Building a superpotential for a sum of two powers in two dimensions, one function at a time

In the continuum in two dimensions, H = −∇² + V(r) (ħ = 1, mass ½), with V(r) = r² + 0.2r^(3/2). Bound the lowest level E with m = 0 and with |m| = 2 by factorizing H. Errors are relative to the kinetic energy.

Bounds are rounded outwards (lower ones down, upper ones up). Errors come from the printed numbers, unless stated otherwise.

For m = 0 and any φ(r), let A = d/dr − 1/(2r) + φ. On reduced radial functions H = A†A + L, where L = V + φ′ + φ/r − φ², so E ≥ inf L (Barta), as A†A ≥ 0. If the solution of Au = 0 has a finite norm and energy, it gives the upper bound ⟨L⟩. Maximizing inf L is a convex problem. Of 34 candidate terms, each step adds the one that does best and can be rounded and proved in interval arithmetic, with near ties going to the shorter formula. A few of the others, picked by rank, are compared with it, using unrounded and uncertified optima. The tables give each step's bounds, L at a few radii, and the time to round and prove the lower bound. Errors are measured from the middle of the node count's interval.

1. Alone, r leaves an error of 17%. Using r/√(4 + r²) instead would make it about the same, and using r^(3/4) instead would make it 1.4 times as large. With φ = r, L = 2 + 0.2r^(3/2) ≥ 2, tightest at r = 0. Here u = √r exp(−0.5r²).
2. Adding r^(3/4) removes 95% of the error. That gain would be 99.6% as large with r/√(4 + r²), 87% with √(0.2 + r) and under 1% with 1/r. With φ = 0.976r + 0.096r^(3/4), L = 0.168/r^(1/4) + 1.952 + 0.190784r^(3/2) − 0.187392r^(7/4) + 0.047424r² ≥ 2.1696, tightest at r ≈ 0.81. Here u = √r exp(−48r^(7/4)/875 − 0.488r²).
3. Adding r/√(0.04 + r²) removes 86% of the error. That gain would be 87% as large with r/(0.25 + r²), under 1% with √(2 + r) and under 1% with 1/√r. With φ = 0.958r + 0.1298r^(3/4) − 0.01654r/√(0.04 + r²), L = 0.22715/r^(1/4) + 1.916 + 0.18315196r^(3/2) − 0.2486968r^(7/4) + 0.082236r² − 0.03308/√(0.04 + r²) + 0.004293784r^(7/4)/√(0.04 + r²) + 0.03169064r²/√(0.04 + r²) − 0.0002735716r²/(0.04 + r²) + 0.01654r²/(0.04 + r²)^(3/2) ≥ 2.1779, tightest at r ≈ 0.19, 0.98 and 3.7.
4. Adding r/√(4 + r²) removes 52% of the error. That gain would be 68% as large with r e^(−2r). With φ = 0.976r + 0.092r^(3/4) − 0.01r/√(0.04 + r²) + 0.0296r/√(4 + r²), φ′ = 0.976 + 0.069/r^(1/4) − 0.05/(1 + 25r²)^(3/2) + 0.1184/(4 + r²)^(3/2) and L ≥ 2.17861, tightest at r ≈ 0.66.

A validated node count gives 2.17925586 < E < 2.17925587, with a kinetic energy near 1.07.
step | lower | error | upper | error | L(0.07) | L(0.39) | L(0.8) | L(1.3) | L(2) | time
1 | 2 | 17% | 2.1839 | 0.43% | 2.00 | 2.05 | 2.14 | 2.30 | 2.57 | 5 ms
2 | 2.1696 | 0.90% | 2.179271 | 0.0014% | 2.281 | 2.1822 | 2.1697 | 2.1757 | 2.1923 | 30 ms
3 | 2.1779 | 0.13% | 2.17925643 | 0.000053% | 2.2123 | 2.1798 | 2.1782 | 2.1783 | 2.1791 | 80 ms
4 | 2.17861 | 0.060% | 2.17925621 | 0.000032% | 2.2078 | 2.17873 | 2.17864 | 2.17866 | 2.17907 | 0.1 s

Refitting without one term multiplies the final unrounded error by 84 (r), 3.3 (r^(3/4)), 2.1 (r/√(0.04 + r²)) and 2.0 (r/√(4 + r²)). At step 4 the dual optimum (uncertified), the lowest-energy distribution that these terms can't rule out, puts probabilities 0.189, 0.497 and 0.314 at r ≈ 0.262, 0.672 and 1.49. Its ⟨r⟩ ≈ 0.851 and ⟨V⟩ ≈ 1.11 compare with the true 0.857 and 1.11.

For |m| = 2, L = V + φ′ + 5φ/r − φ².

1. Alone, r/√(25 + r²) leaves an error of 3.0%. Using r/(25 + r²) instead would make it 2.1 times as large, and using r e^(−0.04r²) instead would make it 2.4 times as large. With φ = 5.5r/√(25 + r²), L = 0.2r^(3/2) + r² + 33/√(25 + r²) − 30.25r²/(25 + r²) − 5.5r²/(25 + r²)^(3/2) ≥ 6.339, tightest at r ≈ 1.7. Here u = r^(5/2) exp(−5.5√(25 + r²)).
2. Adding r e^(−0.04r²) removes 88% of the error. That gain would be 95% as large with r. With φ = 9.2r/√(25 + r²) − 0.7695r e^(−0.04r²), L = 0.2r^(3/2) + r² − 4.617e^(−0.04r²) + 0.06156r²e^(−0.04r²) + 55.2/√(25 + r²) − 0.59213025r²e^(−0.08r²) + 14.1588r²e^(−0.04r²)/√(25 + r²) − 84.64r²/(25 + r²) − 9.2r²/(25 + r²)^(3/2) ≥ 6.422, tightest at r ≈ 0 and 1.9. Here u = r^(5/2) exp(−9.2√(25 + r²) − 9.61875e^(−0.04r²)).
3. Adding r e^(−4r²) removes 83% of the error. That gain would be 99.7% as large with e^(−2r). With φ = 9.488r/√(25 + r²) − 0.8319r e^(−0.04r²) + 0.015r e^(−4r²), φ′ = 237.2/(25 + r²)^(3/2) + 0.033276(2r² − 25)e^(−0.04r²) + 0.015(1 − 8r²)e^(−4r²) and L ≥ 6.4315, tightest at r ≈ 0.77 and 1.8.

A validated node count gives 6.43345702 < E < 6.43345704, with a kinetic energy near 3.16.
step | lower | error | upper | error | L(0.6) | L(1.1) | L(1.6) | L(2.1) | L(3) | time
1 | 6.339 | 3.0% | 6.4392 | 0.18% | 6.561 | 6.440 | 6.344 | 6.416 | 7.442 | 20 ms
2 | 6.422 | 0.36% | 6.433476 | 0.00060% | 6.448 | 6.443 | 6.427 | 6.425 | 6.502 | 40 ms
3 | 6.4315 | 0.062% | 6.43345772 | 0.000022% | 6.4350 | 6.4340 | 6.4322 | 6.4332 | 6.4453 | 0.1 s

At step 3 the dual optimum (uncertified), the lowest-energy distribution that these terms can't rule out, puts probabilities 0.207, 0.784 and 0.009 at r ≈ 0.770, 1.81 and 4.09. Its ⟨r⟩ ≈ 1.62 and ⟨V⟩ ≈ 3.27 compare with the true 1.62 and 3.27.

These factorizations alone put the excitation energy between 4.2522 and 4.2549.